The two lowest ⁴P° levels of Fe²³⁺, by Lehmann's method

Fe²³⁺ has three electrons around a clamped point nucleus of charge Z = 26. In the continuum, H = Σᵢ(pᵢ²/2 − 26/rᵢ) + Σᵢ<ⱼ 1/rᵢⱼ hartree. The sector ⁴P° has spin 3/2, L = 1 and odd parity, with multiplets at E₁ ≤ E₂ ≤ …. Enclose E₁ and E₂.

Bounds and ranges are rounded outwards (lower ends down, upper ends up), with c and η rounded up. Gaps and the last table's ranges come from the printed numbers.

For a large nuclear charge Z, first-order perturbation theory gives:
order as Z → ∞ | configuration | energy | at Z = 26
1 | 1s2s2p | −(3/4)Z² + 0.5465Z | −492.79
2 | 96.3% 1s2s3p, 2.5% 1s2p3d and 1.2% 1s2p3s | −(49/72)Z² + 0.3772Z | −450.25
3 | 96.9% 1s2p3s, 2.4% 1s2p3d and 0.7% 1s2s3p | −(49/72)Z² + 0.4026Z | −449.59

Lehmann's method needs a proved count of the ⁴P° levels below some ρ. Bazley's inequality 1/r₁₂ ≥ P(P r₁₂ P)⁻¹P gives solvable Hamiltonians below H, where P projects on pairs from a set of hydrogenic and compact Slater-type orbitals. All omitted orbitals of each l are lowered to the first of them (marked ≥) and feel no repulsion, so the lowest state that uses one is infinitely degenerate, and caps every bound.
orbitals | states | cap (core + omitted orbitals) | E₁ ≥ | E₂ ≥ | E₃ ≥
no repulsion | – | – | −507 | −460.056 | −460.056
1s–3s, 2p–3p, 3d | 16 | ³S + ≥4p at −439.315 | −494.558 | −451.699 | −451.097
1s–3s, 2p–3p, 3d + 2 compact | 42 | ³S + ≥4p at −438.890 | −493.493 | −450.864 | −450.303
1s–3s, 2p–3p, 3d + 9 compact | 320 | ³S + ≥4p at −438.805 | −493.104 | −450.502 | −449.868
1s–3s, 2p–3p, 3d + 25 compact | 2852 | ³S + ≥4p at −438.792 | −493.056 | −450.443 | −449.795
1s–4s, 2p–4p, 3d–4d + 25 compact | 3825 | ³S + ≥5p at −431.187 | −493.056 | −450.442 | −449.795

From above, 450 Gaussians exp(−Σ aᵢⱼ rᵢ·rⱼ) times one component of a vector u, with u linear in the rᵢ, projected on ⁴P°, give E₁ ≤ −493.034865 and E₂ ≤ −450.4305. E₁ and E₂ are at least 42 apart; E₂ and E₃ are at least 0.63 apart. So exactly two levels lie below ρ = −449.795.

If (H − x)(H − ρ)/(H + c) is negative on a j-dimensional trial space, with H + c > 0, at least j levels lie between x and ρ. For normalized Ritz vectors ψᵢ with values Uᵢ, the inverse is needed only on Rᵢ = (H − Uᵢ)ψᵢ, and only from above (Goerisch). Split H into kinetic and potential energy, T + V. In this sector H ≥ −493.056, so a dilation gives 0.77T + V ≥ −493.056/0.77. Hence H + c ≥ 0.23(T + 40) for c = 650 ≥ 0.23 × 40 + 493.056/0.77. Heat kernels then give a matrix η ≥ ⟨Rᵢ,(T + 40)⁻¹Rⱼ⟩. As (ρ + c)/0.23 ≤ 871, level i loses about 871ηᵢᵢ/(ρ − Uᵢ) while that is well below the spacings. Otherwise a higher vector's loss can drag down the levels beneath it. The proved bounds solve the whole 2×2 problem, in ball arithmetic.
10 Gaussians (1.2 s): U = −491.908, −449.044. The last isn't below ρ, so this count gives no lower bound.
30 Gaussians (3.6 s):
  U₁ = −492.964, ‖R₁‖² = 25700, η₁₁ = 0.0644, proved E₁ ≥ −529.7
  U₂ = −450.301, ‖R₂‖² = 25000, η₂₂ = 0.0765, proved E₂ ≥ −494.1
80 Gaussians (9.1 s):
  U₁ = −493.029, ‖R₁‖² = 8310, loss ≈ 871 × 0.00550/43.2 = 0.11, proved E₁ ≥ −493.141
  U₂ = −450.418, ‖R₂‖² = 7830, loss ≈ 871 × 0.0103/0.623 = 14, proved E₂ ≥ −463.8
200 Gaussians (34 s):
  U₁ = −493.03463, ‖R₁‖² = 1880, loss ≈ 871 × 2.92×10⁻⁴/43.2 = 0.0059, proved E₁ ≥ −493.04051
  U₂ = −450.430, ‖R₂‖² = 2180, loss ≈ 871 × 5.62×10⁻⁴/0.635 = 0.77, proved E₂ ≥ −451.198
450 Gaussians (150 s):
  U₁ = −493.034865, ‖R₁‖² = 611, loss ≈ 871 × 3.64×10⁻⁵/43.2 = 7.3×10⁻⁴, proved E₁ ≥ −493.035597
  U₂ = −450.4305, ‖R₂‖² = 633, loss ≈ 871 × 6.67×10⁻⁵/0.636 = 0.091, proved E₂ ≥ −450.5219

Lower bounds with 450 Gaussians, and gaps relative to binding energies of about 75.4 and 32.8:
method | E₁ | E₂
comparison Hamiltonian | −493.056 (0.028%) | −450.442 (0.035%)
Lehmann without the weight 1/(H + c) | −1447 (1300%) | −507.2 (173%)
one vector, ρ = the next comparison level | −493.035606 (0.00098%) | −450.5219 (0.28%)
one vector, ρ = the bound just proved for the level above | −493.035607 (0.00098%) | −450.5219 (0.28%)
both vectors together | −493.035597 (0.00097%) | −450.5219 (0.28%)
For E₁, moving ρ from −450.442 to −449.795 by including the higher vector hardly changes the gap.

The ⁴P° continuum starts at the lowest ³S level of Fe²⁴⁺, which a separate calculation puts in [−417.66153, −417.66145]. The best enclosures follow, with each binding energy also written as 288/ν². The last two columns are the trial states', and uncertified.
i | Eᵢ | Eᵢ − E₁ | binding | ν | ⟨Σrᵢ⟩ | repulsion
1 | [−493.035597, −493.034865] | 0 | [75.37333, 75.37415] | [1.954722, 1.954733] | 0.497 | 13.72
2 | [−450.442, −450.4305] | [42.592, 42.606] | [32.768, 32.781] | [2.96404, 2.96464] | 0.800 | 9.442